Which solvable potential comes closest to a well behind a barrier?

In the continuum in three dimensions, H = −∇² + V(r) (ħ = 1, mass ½), with V(r) = 10(r − 3)e^(−r). With n radial nodes, bound the levels (n = 0, ℓ = 0), (n = 0, ℓ = 1) and (n = 1, ℓ = 0) by pointwise comparison with solvable potentials. Errors, in brackets, are relative to the binding energy.

Bounds are rounded outwards (lower ones down, upper ones up). Errors and the gap come from the printed numbers.

Let U be V plus the centrifugal term. If U − W ≥ c everywhere, min–max puts each level above c plus W's level, and U − W ≤ c puts it below. Each c is proved in interval arithmetic, for rounded parameters. Only some of the forms tried are listed. On each side the last is the best, leaving aside any that barely improves on a simpler one. Errors are measured from the middle of the node count's interval.

For n = 0, ℓ = 0, U = 10(r − 3)e^(−r), and a validated node count gives −8.801 < E < −8.800.
- The Coulomb form, W = s(s − 1)/r² − b/r, has the level −b²/(2n + 2s)². With s = 1 and b = 4.49: W = −4.49/r and U − W ≥ −6.284, tightest at r ≈ 0.44. Adding −(4.49/2)² ≈ −5.040 gives E ≥ −11.33 (29%).
- The Pöschl–Teller form, W = α²s(s − 1)/sinh²(αr) − α²b(b + 1) sech²(αr), has the level −α²(b − s − 2n)² if b > s + 2n. With α = 1.6, s = 0.93 and b = 2.2: W = −0.166656/sinh²(1.6r) − 18.0224 sech²(1.6r) and U − W ≥ −5.066, tightest at r ≈ 0.21 and 0.71. Adding −(1.6·1.27)² ≈ −4.129 gives E ≥ −9.20 (4.5%).
- From below, the search found no gain from moving s away from 1 in the Coulomb form.
- Kratzer, with s = 1.99 and b = 14: W = 1.9701/r² − 14/r and U − W ≤ 5.283, tightest at r ≈ 0.38 and 1.8. Adding −(14/3.98)² ≈ −12.373 gives E ≤ −7.09 (19%).
- Pöschl–Teller, with α = 1.2, s = 1 and b = 3.4: W = −21.5424 sech²(1.2r) and U − W ≤ 0.202, tightest at r ≈ 0.55 and 3.9. Adding −(1.2·2.4)² ≈ −8.294 gives E ≤ −8.09 (8.1%).
The gap is 13%. This is how far the two best curves lie from U:
r | 0.15 | 0.32 | 0.57 | 0.92 | 1.4
probability inside r | 2% | 15% | 49% | 85% | 98%
Pöschl–Teller, below | 0.40 | 0.20 | 0.10 | 0.24 | 1.93
Pöschl–Teller, above | 3.87 | 1.01 | 0.01 | 0.80 | 1.35

For n = 0, ℓ = 1, U = 10(r − 3)e^(−r) + 2/r², and a validated node count gives −2.713 < E < −2.712.
- Pöschl–Teller, with α = 1.1, s = 1.84 and b = 3.2: W = 1.870176/sinh²(1.1r) − 16.2624 sech²(1.1r) and U − W ≥ −0.608, tightest at r ≈ 1.2. Adding −(1.1·1.36)² ≈ −2.238 gives E ≥ −2.85 (5.1%).
- The oscillator form, W = s(s − 1)/r² + b²r², has the level b(4n + 2s + 1). With s = 2 and b = 2.14: W = 2/r² + 4.5796r² and U − W ≤ −11.861, tightest at r ≈ 1.1. Adding 2.14·5 ≈ 10.700 gives E ≤ −1.16 (57%).
- Pöschl–Teller, with α = 1, s = 2 and b = 3.67: W = 2/sinh²(r) − 17.1389 sech²(r) and U − W ≤ 0.394, tightest at r ≈ 0.97 and 3.2. Adding −(1·1.67)² ≈ −2.789 gives E ≤ −2.39 (12%).
- Kratzer, with s = 2.78 and b = 16.7: W = 4.9484/r² − 16.7/r and U − W ≤ 6.483, tightest at r ≈ 0.56 and 1.4. Adding −(16.7/5.56)² ≈ −9.022 gives E ≤ −2.53 (6.7%).

For n = 1, ℓ = 0, U = 10(r − 3)e^(−r), and a validated node count gives −0.9049 < E < −0.9048.
- Pöschl–Teller, with α = 1.1, s = 0.89 and b = 3.71: W = −0.118459/sinh²(1.1r) − 21.143661 sech²(1.1r) and U − W ≥ −0.4516, tightest at r ≈ 1.6. Adding −(1.1·0.82)² ≈ −0.8136 gives E ≥ −1.266 (40%).
- Kratzer, with s = 1.82 and b = 12.3: W = 1.4924/r² − 12.3/r and U − W ≤ 4.4236, tightest at r ≈ 0.31 and 2.0. Adding −(12.3/5.64)² ≈ −4.7561 gives E ≤ −0.332 (63%).

By these comparisons, the step from (n = 0, ℓ = 1) up to (n = 1, ℓ = 0) is between 1.2 and 2.6, which proves their order.